Cutting a C₁₉H₁₃ cation with four hexagons into fragments: lower bounds in the Hubbard model

The neutral parent is C₁₉H₁₃, with the SMILES [CH2]C1=CC2=CC3=CC=CC=C3C3=C2C(=C1)C=CC3=C. Its 19 carbons, numbered in that order, have one π orbital each, and the 22 bonds are 1–2–…–15, 16–17–18–19, 2–15, 4–13, 6–11, 12–18 and 14–16. The Hamiltonian is H = −t Σ hᵢⱼ + U Σ nᵢ↑nᵢ↓, where hᵢⱼ = Σσ (c†ᵢσ cⱼσ + h.c.) hops along a bond. Here t = 1 and U = 12, so energies are in units of t.

We bound E₀, the lowest energy of this finite lattice model with 18 π electrons, using interacting pieces of at most six atoms.

Bounds are rounded outwards (lower ones down, upper ones up, after a tiny safety margin that can shift even round values). Gaps and percentages come from the printed numbers.

From above, the best determinant found, with Sᶻ = 2, gives −4.840 and a matrix-product state of bond dimension 200 gives E₀ ≤ −6.728, with a hopping energy of −10.8. For a lower bound, put xᵢ = nᵢ − 1 and qᵢ = xᵢ²/2. Since Σxᵢ = −1, the on-site terms equal 12Σqᵢ − 6, and any multiple μ(Σxᵢ + 1) can be subtracted. If H is cut into pieces, E₀ is at least the sum of their lowest eigenvalues, each taken over all electron numbers N and spins S (Anderson's bound).

Start with the bonds. Each term is shared equally among those of the 22 pieces that contain it. Here μ = −5.4, which leaves a constant of −0.6. Like pieces share a row.

piece | how many | N, S | energy ≥
−h₁₂ + 12q₁ + 4q₂ + 5.4x₁ + 1.8x₂ | 2 | 1, 1/2 | −0.620
−h₂₃ + 4q₂ + 6q₃ + 1.8x₂ + 2.7x₃ | 10 | 1, 1/2 | −0.752
−h₄,₁₃ + 4(q₄ + q₁₃) + 1.8(x₄ + x₁₃) | 6 | 2, 0 | −0.829
−h₇₈ + 6(q₇ + q₈) + 2.7(x₇ + x₈) | 4 | 1, 1/2 | −0.701

So E₀ ≥ −0.6 − 2×0.620 − 10×0.752 − 6×0.829 − 4×0.701 = −17.138. The pieces' ground states disagree: ⟨q₁₈⟩ is 0.073 in {12, 18} but 0.299 in {18, 19} (the trial state has 0.048). Moving a little of a term to the piece where it contributes the higher energy raises the sum.

The next table tunes the shares, then adds a free-electron piece that spans the whole graph (its minimum is −Σ|one-electron levels|), and then lets overlapping pieces trade terms Sᵢ·Sⱼ, xᵢxⱼ and longer hops that cancel in the sum. Each entry has its own tuned μ. A piece that lies inside a larger one is dropped. A linking piece is a bond that those rings miss, with its neighbours if that makes at most six.

pieces | how many | atoms in each | equal | tuned | free piece | trades | gap/hopping energy | seconds
bonds | 22 | 2 | −16.47 | −16.41 | −15.89 | −15.89 | 85% | 5.0
stars (an atom and its neighbours) | 17 | 3–4 | −10.16 | −8.86 | −8.86 | −8.83 | 19% | 11
connected triples | 33 | 3 | −11.26 | −10.51 | −10.51 | −10.48 | 35% | 17
hexagons with linking pieces | 6 | 4–6 | −9.05 | −8.45 | −8.45 | −8.39 | 15% | 28
connected sets of four | 56 | 4 | −10.81 | −8.69 | −8.69 | −8.58 | 17% | 280
bonds with all their neighbours | 20 | 4–6 | −9.55 | −8.16 | −8.16 | −8.05 | 12% | 120

For the bonds with all their neighbours, the three steps remove 49%, 0% and 4% of the equal shares' gap.

Here is a whole certificate on the hexagons with linking pieces, with the shares from the column “tuned” rounded. Here μ = −4.2, which leaves a constant of −1.8. A piece's slack is its mean in the trial state less its bound.

piece | copies | N, S | energy ≥ | slack
−h₁₂ − 0.4(h₂₃ + h₂,₁₅) + 12q₁ + 8.1q₂ + 2(q₃ + q₁₅) + 4.2x₁ + 3x₂ + 0.8(x₃ + x₁₅) | 1 | 4, 1 | −0.502 | 0.105
−0.6(h₂₃ + h₂,₁₅) − (h₃₄ + h₁₄,₁₅) − 0.5(h₄,₁₃ + h₁₃,₁₄) + 3.9q₂ + 10(q₃ + q₁₅) + 6.4(q₄ + q₁₄) + 4.2q₁₃ + 1.2x₂ + 3.4(x₃ + x₁₅) + 2.3x₄ + 1.4x₁₃ + 2.2x₁₄ | 1 | 6, 0 | −1.311 | 0.383
−(h₄₅ + h₅₆ + h₁₁,₁₂) − 0.5(h₄,₁₃ + h₆,₁₁) − 0.7h₁₂,₁₃ + 5.6q₄ + 12q₅ + 5.9q₆ + 6.4q₁₁ + 7.1q₁₂ + 4.9q₁₃ + 1.9x₄ + 4.2x₅ + 1.8(x₆ + x₁₃) + 2x₁₁ + 2.4x₁₂ | 1 | 5, 1/2 | −1.618 | 0.564
−(h₆₇ + h₇₈ + h₈₉ + h₉,₁₀ + h₁₀,₁₁) − 0.5h₆,₁₁ + 6.1q₆ + 12(q₇ + q₈ + q₉ + q₁₀) + 5.6q₁₁ + 2.4x₆ + 4.2(x₇ + x₈ + x₉ + x₁₀) + 2.2x₁₁ | 1 | 5, 1/2 | −1.547 | 0.285
−0.3(h₁₂,₁₃ + h₁₂,₁₈) − 0.5(h₁₃,₁₄ + h₁₇,₁₈) − (h₁₄,₁₆ + h₁₆,₁₇) + 2.2q₁₂ + 2.9q₁₃ + 5.6q₁₄ + 12q₁₆ + 9q₁₇ + 3q₁₈ + 0.8x₁₂ + x₁₃ + 2x₁₄ + 4.2x₁₆ + 3x₁₇ + 1.1x₁₈ | 1 | 5, 1/2 | −1.134 | 0.319
−0.7h₁₂,₁₈ − 0.5h₁₇,₁₈ − h₁₈,₁₉ + 2.7q₁₂ + 3q₁₇ + 9q₁₈ + 12q₁₉ + x₁₂ + 1.2x₁₇ + 3.1x₁₈ + 4.2x₁₉ | 1 | 4, 1 | −0.631 | 0.160

So E₀ ≥ −1.8 − 0.502 − 1.311 − 1.618 − 1.547 − 1.134 − 0.631 = −8.543. The slacks add up to 1.816, which is this certificate's gap up to rounding, and 31% of that lies in the piece on {4, 5, 6, 11, 12, 13}. The best entry in the table of all the cuts gives −8.05 ≤ E₀ ≤ −6.728.